Magnetization steps of spins 1/2 on a closed ladder of 6 rungs with crossed diagonals

All 12 sites have spin s = 1/2. H = Σ J Sᵢ·Sⱼ over 30 bonds:
J = 2 on 1–7, 2–8, 3–9, 4–10, 5–11, 6–12
J = 1 on the path 1–2–…–12, 1–6, 1–8, 1–12, 2–7, 2–9, 3–8, 3–10, 4–9, 4–11, 5–10, 5–12, 6–11, 7–12
Bound the lowest energy E(S) of each total spin. With M the total Sᶻ, which M are provably the ground state's in H − hM?

Bounds on E(S) are rounded outwards (lower ones down, upper ones up). Gaps, steps and percentages come from the printed numbers.

The polarized state has E(6) = 24×0.25 + 6×0.5 = 9. A magnon Σ uᵢS⁻ᵢ lowers this by ε if εuᵢ = Σⱼ J sⱼ(uᵢ − uⱼ). Here Σⱼ J sⱼ is 3 on every site, which leads to ε(ε − 1)²(ε − 3)²(ε − 4)⁷ = 0. The largest ε is 4 (7-fold). Magnons are bosons whose hard cores and SᶻSᶻ repulsion (J > 0) only raise the energy, so E(6 − k) ≥ 9 − 4k, and ε is the saturation field. A mode with this ε has u = 1 on {1} and −1 on {7}, and 0 elsewhere. Others live on {3,9} and {5,11}. No bond joins these sets, so the bound is attained for k ≤ 3, and M jumps by at least 3 at h = 4.

For S = 3, split H − 2M into solvable pieces and their symmetry images, whose minima add up to a lower bound. S(A) sums the spins on the sites A. M′ is a piece's own M:
  0.5 S(1,2,7,8)² − M′ is least at spin 0: 0.5×0 − 1×0 = 0 [6 images]
Bonds in several pieces get their full J: 2×1 = 2 on 1–7 (and bonds equivalent by symmetry). The pieces' fields total 2×1 = 2 on every site. Subtract the squares' s(s+1) terms, 9. The sum is −9, so at M = S, E(S) ≥ −9 + 2S.

A moment bound minimizes ⟨H⟩ requiring only ⟨O†O⟩ ≥ 0 for spin polynomials O of a given degree (at degree 3, scalars and vectors on connected sites), and that S² acts as S(S+1) in the moments used. From degree 2 it also uses two facts about a sector's lowest state: ⟨[H, Sᵢ·Sⱼ×Sₖ]⟩ = 0, and ⟨[O, [H, O]]⟩ ≥ 0 for O = Σ c Sᵢ·Sⱼ. At S = 3 the sizes are 4 (<0.1 s), 30 (<0.1 s) and 81 (0.2 s) moments. Certified bounds on E(S), with the pieces retuned for each S:
S | multiplets | magnons ≥ | pieces ≥ | degree 1 ≥ | degree 2 ≥ | degree 3 ≥ | trial ≤
5 | 11 | 5.000 | 5.000 | 0.999 | 4.596 | 4.986 | 5.000
4 | 54 | 1.000 | 1.000 | −2.334 | 0.602 | 0.971 | 1.000
3 | 154 | −3.000 | −3.000 | −5.001 | −3.001 | −3.001 | −3.000
2 | 275 | −7.000 | −5.000 | −7.001 | −5.445 | −5.134 | −4.999
1 | 297 | −11.000 | −7.000 | −8.334 | −7.256 | −7.001 | −6.999
0 | 132 | −15.000 | −9.000 | −9.001 | −9.001 | −9.001 | −8.999

Relative to the spectrum's width, about 9 + 8.999 = 17.999, the worst gaps to the trial energies are 33% for magnons (at S = 0), mere rounding for pieces, 22% for degree 1 (at S = 5), 2.5% for degree 2 (at S = 2) and 0.75% for degree 3 (at S = 2).

M = S is lowest wherever its trial energy − hS is below the lower bound − hS′ of every other spin S′. That proves these steps below saturation:
  M = 0 between h = 0 and −7 + 8.999 = 1.999
  M = 3 between h = −3 + 5 = 2 and 1 + 3 = 4
The widest of these, at 1/2 of the full M, spans 50% of the saturation field. The table leaves M = 1 and 2 undecided.